Seven neutrons in the 0i13/2 shell with an attraction in J = 4 pairs alone: bounds on the ground state

Seven neutrons occupy one j = 13/2 orbit, a finite basis of 14 states. In MeV,
H = −n₄,
where n_J counts the pairs of angular momentum J = 0, 2, …, 12. The lowest level thus has as many J = 4 pairs as its quantum numbers permit. Bound E, the lowest of the 169 levels with any total spin I.

Bounds are rounded outwards (lower ones down, upper ones up), and the certificate's collected terms down. Gaps and percentages come from the printed numbers.

⟨H⟩ depends only on the mean n_J ≥ 0, so minimizing it under any conditions that every state obeys bounds E from below. There are 7·6/2 = 21 pairs, so E ≥ 21·(−1) = −21. That minimum has n₄ = 21.

The square of the rank-k multipole operator (k = 1, …, 13) can't be negative. Recoupled into pairs, it is G_k = 7 + 2 Σ R_k(J) n_J ≥ 0, with R_k(J) = −14{13/2 13/2 J; 13/2 13/2 k} (a 6j symbol). With v particles unpaired (the seniority), the quasi-spin Casimir gives n₀ = (7 − v)(9 − v)/28. The levels divide into 1 with v = 1, 20 with v = 3, 81 with v = 5 and 67 with v = 7, so n₀ ≤ 12/7.

Of these 14 inequalities the minimum violates six. Each step imposes the violated one that raises the bound most. Only the closest runners-up are named, and bounds come from the unrounded minima.
1. G₁ = 7 − (390 n₀ + 366 n₂ + 310 n₄ + 222 n₆ + 102 n₈ − 50 n₁₀ − 234 n₁₂)/195 is −26.4 there. Imposing G₁ ≥ 0 gives E ≥ −11.55, at n₄ ≈ 11.54 and n₁₂ ≈ 9.46. In its place, G₁₃ (which was −2.8) would give −14.98, G₉ (which was −9.2) would give −15.79 and G₁₂ (which was −13) would give −16.50.
2. G₆ = 7 + (41990 n₀ − 969 n₂ − 15865 n₄ + 13521 n₆ − 3489 n₈ − 2425 n₁₀ − 10153 n₁₂)/20995 is −6.30 there. Imposing G₆ ≥ 0 gives E ≥ −8.96, at n₀ ≈ 2.25, n₄ ≈ 8.96 and n₁₂ ≈ 9.79. In its place, G₄ (which was −8.7) would give −9.47, G₁₂ (which was −4.2) would give −10.00 and G₉ (which was −2.1) would give −10.27.
3. G₃ = 7 − (48620 n₀ + 31603 n₂ + 2105 n₄ − 19994 n₆ − 16654 n₈ + 10725 n₁₀ + 17303 n₁₂)/24310 is −5.2 there. Imposing G₃ ≥ 0 gives E ≥ −8.22, at n₀ ≈ 0.969, n₄ ≈ 8.21, n₆ ≈ 2.65 and n₁₂ ≈ 9.17. In its place, G₉ (which was −4.7) would give −8.27.
4. G₄ = 7 + (7956 n₀ + 3519 n₂ − 2263 n₄ − 3006 n₆ + 1494 n₈ + 2349 n₁₀ − 3861 n₁₂)/3978 is −6.64 there. Imposing G₄ ≥ 0 gives E ≥ −7.73, at n₀ ≈ 0.60735, n₄ ≈ 7.7230, n₆ ≈ 1.6247, n₁₀ ≈ 5.2057 and n₁₂ ≈ 5.8393. In its place, G₁₂ (which was −0.31) would give −8.13.
5. G₉ = 7 − (193154 n₀ − 96577 n₂ + 74727 n₄ − 68471 n₆ + 59179 n₈ + 38051 n₁₀ + 2171 n₁₂)/96577 is −1.22 there. Imposing G₉ ≥ 0 gives E ≥ −7.43, at n₀ ≈ 0.176, n₄ ≈ 7.43, n₆ ≈ 2.24, n₁₀ ≈ 6.02 and n₁₂ ≈ 5.14. In its place, G₁₂ (which was −0.091) would give −7.71.
6. G₁₂ = 7 + (32300 n₀ + 1615 n₂ − 15675 n₄ − 7810 n₆ − 1310 n₈ − 75 n₁₀ − n₁₂)/16150 is −0.97 there. Imposing G₁₂ ≥ 0 gives E ≥ −7.29, at n₀ ≈ 0.4488, n₂ ≈ 0.4740, n₄ ≈ 7.281, n₆ ≈ 1.737, n₈ ≈ 0.1922, n₁₀ ≈ 4.877 and n₁₂ ≈ 5.991.
Now all 14 hold. For a certificate, subtract the conditions with rounded multipliers, collect terms, and give all 21 pairs the lowest coefficient:
H ≥ H − 0.1606 G₁ − 0.003123 G₆ − 0.2352 G₃ − 0.1339 G₄ − 0.3229 G₉ − 0.5249 G₁₂
≥ −9.6644 + 0.1135 n₀ + 0.1134 n₂ + 0.1135 n₄ + 0.1134 n₆ + 0.1135 n₈ + 0.1135 n₁₀ + 0.1134 n₁₂
≥ −9.6644 + 21·0.1134 ≥ −7.29.
Leaving out one group at a time, the linear program falls to −11.55 without the odd-rank G_k and to −10.24 without the even-rank G_k, and can spare seniority.

Trial states in this sector bound E from above. The one of seniority 1, with n_J ≈ 1.71, 1.07, 1.93, 2.79, 3.64, 4.50, 5.36, gives E ≤ −1.92. The best vector in 169 determinants (20 ms), with n_J ≈ 0.19, 1.00, 4.35, 2.68, 2.42, 5.52, 4.84, gives E ≤ −4.35. The best vector's excess of 2.94 MeV over −7.29 comes from the certificate's terms (multiplier times value in the unrounded state), led by 0.5249·1.75 for G₁₂ (31%), 0.3229·2.38 for G₉ (26%), 0.2352·2.92 for G₃ (23%), 0.1339·3.24 for G₄ (15%) and 0.1606·0.733 for G₁ (4%). The other 1% is rounding and smaller terms.

For O of the form a†a†a† (T1) or a†a†a (T2), the three-body terms of O†O + OO† ≥ 0 cancel, which leaves 34 matrix conditions on the n_J, of size ≤ 7. Step 6 violates 25, above all T2 at rank 17/2. That one implies 133 n₀ + 106 n₂ − 76 n₄ + 66 n₆ + 16 n₈ + 27 n₁₀ − 18 n₁₂ ≥ 0, where step 6 has −302, and this cut alone gives −5.77. With all 34, a minimum (uncertified) has n_J ≈ 0.27, 0.94, 4.99, 2.56, 1.94, 5.50, 4.80.
conditions | E ≥ | gap | time
sum rules | −21.00 | 733% | <1 ms
linear program | −7.29 | 130% | 2 ms
+ T1 | −5.90 | 68% | 30 ms
+ T2 | −5.00 | 29% | 70 ms
Gaps to the upper bound are shares of the 2.27 MeV of binding below −2.08, the mean energy of all states. So −5.00 ≤ E ≤ −4.35 MeV, with the lower bound from the T2 row, whose own certificate isn't printed.

For neighbouring particle numbers, the two lower bounds and the upper one are:
neutrons | levels | linear program | + T1, T2 | E ≤
5 | 102 | −5.27 | −3.67 | −3.07
6 | 151 | −6.33 | −4.35 | −3.71
7 | 169 | −7.29 | −5.00 | −4.35
8 | 151 | −7.61 | −5.63 | −5.00
9 | 102 | −7.84 | −6.25 | −5.64
The second difference E(6) + E(8) − 2E(7) is therefore between −1.28 and 1.29 MeV. Its sign is left open.